Free energy of the Ising ferromagnet on the stacked dice lattice with two types of bond

The infinite stacked dice lattice has sites A, B and C in each cell (x,y,z). With a bare letter meaning cell 0, the bonds of type 1 are the translates of A–B, A–B(−1,0,0), A–B(0,−1,0), B–C, B–C(−1,0,0) and B–C(0,−1,0); those of type 2 are the translates of A–A(0,0,1), B–B(0,0,1) and C–C(0,0,1). Each site has a spin + or −, and δᵢⱼ is 1 for equal spins and 0 otherwise. The Boltzmann weight has a factor (6/5)^δᵢⱼ for each bond of type 1 and 2^δᵢⱼ for each bond of type 2. Up to a shift of the energy's zero, that is H = −ΣJσᵢσⱼ with βJ₁ = 0.091 and βJ₂ = 0.347. Z sums these weights on a box of N sites with free boundaries. Bound p = lim (ln Z)/N, which is −βf per site.

Bounds are rounded outwards (lower ones down, upper ones up), and the gaps between them come from the printed numbers.

Give the states +, − independent probabilities (7/10, 3/10) on A and C; (3/4, 1/4) on B. By Gibbs–Bogoliubov, p is at least any state's entropy plus its mean log weight, here 0.59469 + (6/5) ln(6/5) + 0.59500 ln 2, so p ≥ 1.2258.

Order the sites by z, then y, then x, then letter, and write the weight as a product of one factor W per site, which depends on that site and on a few earlier ones, its shield. Summing over the last site turns its W into a number R(shield), and so on backwards, so each site multiplies Z by between min R and max R. Moving a positive factor from some sites in one W to their translates in another leaves p unchanged, and can make R more even. Each site is numbered 0, and its shield 1, 2, … is the first k of its list, but always includes those before the semicolon, with which it interacts.
A: B(−1,0,0), B(0,−1,0), A(0,0,−1); B(0,0,−1), C(−1,0,0), C(0,−1,0), C(0,0,−1), A(0,1,−1), A(1,0,−1), C(−1,−1,0), B(1,−1,0), A(1,−1,0)
B: A, C(−1,0,0), C(0,−1,0), B(0,0,−1); C(0,0,−1), A(0,1,−1), A(1,0,−1), B(1,−1,0), B(0,1,−1), B(1,0,−1), B(−1,1,−1), C(1,−1,0)
C: B, C(0,0,−1); B(0,1,−1), B(1,0,−1), C(1,−1,0), A(1,1,−1), A(0,1,−1), A(1,0,−1), C(0,1,−1), C(1,0,−1), C(−1,1,−1), A(0,2,−1)
Shield states are listed up to reversing all spins.

With nothing moved, only the sites that interact with site 0 matter.
A: W = (6/5)^(δ₀₁ + δ₀₂) · 2^δ₀₃, so R(+++) = 72/25 + 1 = 97/25, R(++−) = 36/25 + 2 = 86/25, R(+−+) = R(+−−) = 12/5 + 6/5 = 18/5.
B: W = (6/5)^(δ₀₁ + δ₀₂ + δ₀₃) · 2^δ₀₄, so R(++++) = 432/125 + 1 = 557/125, R(+++−) = 216/125 + 2 = 466/125, R(++−+) = R(+−++) = R(+−−−) = 72/25 + 6/5 = 102/25, R(++−−) = R(+−+−) = R(+−−+) = 36/25 + 12/5 = 96/25.
C: W = (6/5)^δ₀₁ · 2^δ₀₂, so R(++) = 12/5 + 1 = 17/5, R(+−) = 6/5 + 2 = 16/5.
Hence 86/25 × 466/125 × 16/5 ≤ e^(3p) ≤ 97/25 × 557/125 × 17/5, and 1.238 ≤ p ≤ 1.358.

At k = 4, move factors from 1,4 of B to 0,4 of A; 2,4 of B to 0,4 of C; 3,4 of B to 0,3 of C; 2,4 of C to 2,0 of B and 2,3 of C to 3,0 of B.
A: W = (6/5)^(δ₀₁ + δ₀₂) · 2^δ₀₃ · (16/15)^δ₀₄, so R(++++) = 384/125 + 1 = 509/125, R(+++−) = 72/25 + 16/15 = 296/75, R(++−+) = 192/125 + 2 = 442/125, R(++−−) = 36/25 + 32/15 = 268/75, R(+−++) = R(+−−−) = 64/25 + 6/5 = 94/25, R(+−+−) = R(+−−+) = 12/5 + 32/25 = 92/25.
B: W = (6/5)^(δ₀₁ + δ₀₂ + δ₀₃) · 2^δ₀₄ · (15/16)^δ₁₄ · (14/15)^(δ₂₄ + δ₃₄) · (45/44)^(δ₀₂ + δ₀₃), so R(++++) = 2.952 + 0.817 = 3.769, R(+++−) = 1.807 + 2.000 = 3.807, R(++−+) = R(+−++) = 2.577 + 1.074 = 3.651, R(++−−) = R(+−+−) = 1.3745 + 2.2909 ≈ 3.665, R(+−−+) = 2.250 + 1.412 = 3.662, R(+−−−) = 1.045 + 2.624 = 3.669.
C: W = (6/5)^δ₀₁ · 2^δ₀₂ · (15/14)^(δ₀₃ + δ₀₄) · (44/45)^(δ₂₃ + δ₂₄), so R(++++) = 2.634 + 0.956 = 3.590, R(+++−) = R(++−+) = 2.514 + 1.048 = 3.562, R(++−−) = 2.400 + 1.148 = 3.548, R(+−++) = 1.378 + 2.000 = 3.378, R(+−+−) = R(+−−+) = 1.257 + 2.095 = 3.352, R(+−−−) = 1.147 + 2.195 = 3.342.
Hence, rounding outwards, 442/125 × 3.651 × 3.342 ≤ e^(3p) ≤ 509/125 × 3.808 × 3.591, and 1.254 ≤ p ≤ 1.340.

Next, arbitrary moved factors are optimized for each side separately, the lower one by a local search. The upper bound is then the Markov entropy decomposition, which replaces the entropy per site by that of a site given its shield. Gaps are relative to Δ = p − 1.2220, the gain over uniformly random states, which is 0.0703 at the midpoint of the best bounds.
k | shield states | p ≥ | p ≤ | gap/Δ | time
2 | 14 | 1.255 | 1.358 | 147% | 0.1 s
3 | 16 | 1.258 | 1.345 | 124% | 0.1 s
4 | 24 | 1.264 | 1.333 | 98% | 0.2 s
5 | 48 | 1.271 | 1.320 | 70% | 0.2 s
6 | 96 | 1.277 | 1.310 | 47% | 0.3 s
8 | 384 | 1.285 | 1.301 | 23% | 0.5 s
10 | 1,536 | 1.286 | 1.298 | 17% | 2 s
12 | 6,144 | 1.2884 | 1.2961 | 11% | 12 s

The Bethe approximation, 1.2892, is not excluded by the bounds. At k = 8, the upper bound is 1.358 with nothing moved, no better with one-site factors, 1.302 with pairs, no better with triples and 1.301 with four-site factors, as with all factors.

The local distribution that attains the k = 12 upper bound has, uncertified, ⟨δᵢⱼ⟩ = 0.591 on type 1 and ⟨δᵢⱼ⟩ = 0.684 on type 2, against 0.600 and 0.595 in the product state. With the weight 2^(δᵢⱼ) changed to w^(δᵢⱼ), the bounds on p are these.
w | product state ≥ | k = 8 ≥ | k = 8 ≤
5/4 | 0.987 | 0.9996 | 1.0046
3/2 | 1.078 | 1.1040 | 1.1127
5/3 | 1.130 | 1.168 | 1.180
2 | 1.225 | 1.285 | 1.301
5/2 | 1.379 | 1.439 | 1.462
3 | 1.528 | 1.575 | 1.601
5 | 1.995 | 2.015 | 2.031